Quantum Max Cut on a tree with 8 vertices

On 8 qubits, hᵢⱼ = (1 − SWAPᵢⱼ)/2 projects on a singlet. Bound the top eigenvalue λ of Σ hᵢⱼ over the 7 edges 1–2, 2–3, 3–4, 3–7, 4–5, 5–6, 7–8.

Bounds are rounded outwards (lower ones down, upper ones up). Percentages come from the printed bounds, and the share of λ that the matching achieves is rounded down.

Any state's score bounds λ from below. A maximum cut, {1,3,5,8} | {2,4,6,7}, takes every edge, and scores 7/2 as a product state. Singlets on the matching 1–2, 3–4, 5–6, 7–8 leave 1/4 on the other edges, and score 4 + 3/4 = 4.75.

From above, a star of d edges has Σh ≤ (d+1)/2, so the positive parts of 2⟨h⟩ − 1 form a fractional matching. Its dual, yᵢ + yⱼ ≥ 1 with y = 1 on {1,3,5,7} (0 elsewhere), gives λ ≤ (7 + 4)/2 = 5.5.

Squares of Hermitian operators are nonnegative, and expand by h² = h and {hᵢⱼ, hᵢₖ} = (hᵢⱼ + hᵢₖ − hⱼₖ)/2. Images are under (1 8)(2 7).
  (7 − 6h₁₂ − 3h₂₃)² = 49 − 39h₁₂ − 24h₂₃ − 9h₁₃, weight 8, 2 images
  (3 − (h₂₃ + h₃₇) − 2h₃₄)² = 9 − 3.5(h₂₃ + h₃₇) − 6h₃₄ − (h₂₄ + h₄₇) − 0.5h₂₇, weight 34
  (4 − 3h₃₄ − 2h₄₅)² = 16 − 12h₃₄ − 9h₄₅ − 3h₃₅, weight 9
  (4 − 2h₄₅ − 3h₅₆)² = 16 − 9h₄₅ − 12h₅₆ − 3h₄₆, weight 26
The weighted sum is ≥ 0, with constant 2×8×49 + 34×9 + 9×16 + 26×16 = 1650. Dropping non-edges, each coefficient of −h should reach 312:
  1–2, 7–8: 8×39 = 312
  2–3, 3–7: 8×24 + 34×3.5 = 311, short by 1 each
  3–4: 34×6 + 9×12 = 312
  4–5: 9×9 + 26×9 = 315
  5–6: 26×12 = 312
Since h ≤ 1, λ ≤ (1650 + 2)/312 < 5.2949.

Diagonalization certifies 5.11085 ≤ λ ≤ 5.11086. Measured from the lower end, the stars are 7.6% off and these squares 3.6%. At level k of a hierarchy, a semidefinite program finds the best sum of squares of degree-k polynomials in Paulis or swaps:
  Pauli level 1 (18 moments): λ ≤ 7.0001, 37% off
  swap level 1 (132 moments): λ ≤ 5.1170, 0.12% off
  Pauli level 2 (132 moments): λ ≤ 5.11101, 0.0031% off
  swap level 1 plus products of two edges (182 moments): λ ≤ 5.11086, <0.001% off

Uncertified ⟨h⟩ at swap level 1 (in brackets, the top eigenstate), for one edge of each symmetry class: 0.92 (0.93) on 1–2, 0.51 (0.50) on 2–3, 0.81 (0.80) on 3–4, 0.56 (0.54) on 4–5, 0.89 (0.91) on 5–6.

Total spin 4 scores 0. For each lower total spin S, the top eigenvalue, and its bound from swap level 1 with ⟨hS²⟩ = S(S+1)⟨h⟩ imposed:
  S = 3, irrep [7,1], dimension 8 − 1 = 7: x/2 ≈ 2.219, where x⁴ − 9x³ + 25x² − 22x + 4 = 0; bound 2.220
  S = 2, irrep [6,2], dimension 28 − 8 = 20: 3.646; bound 3.743
  S = 1, irrep [5,3], dimension 56 − 28 = 28: 4.688; bound 4.798
  S = 0, irrep [4,4], dimension 70 − 56 = 14: 5.111; bound 5.114
Only S = 0 has a bound reaching λ.

By the printed squares alone, the matching achieves 4.75/5.2949 ≥ 89.7% of λ.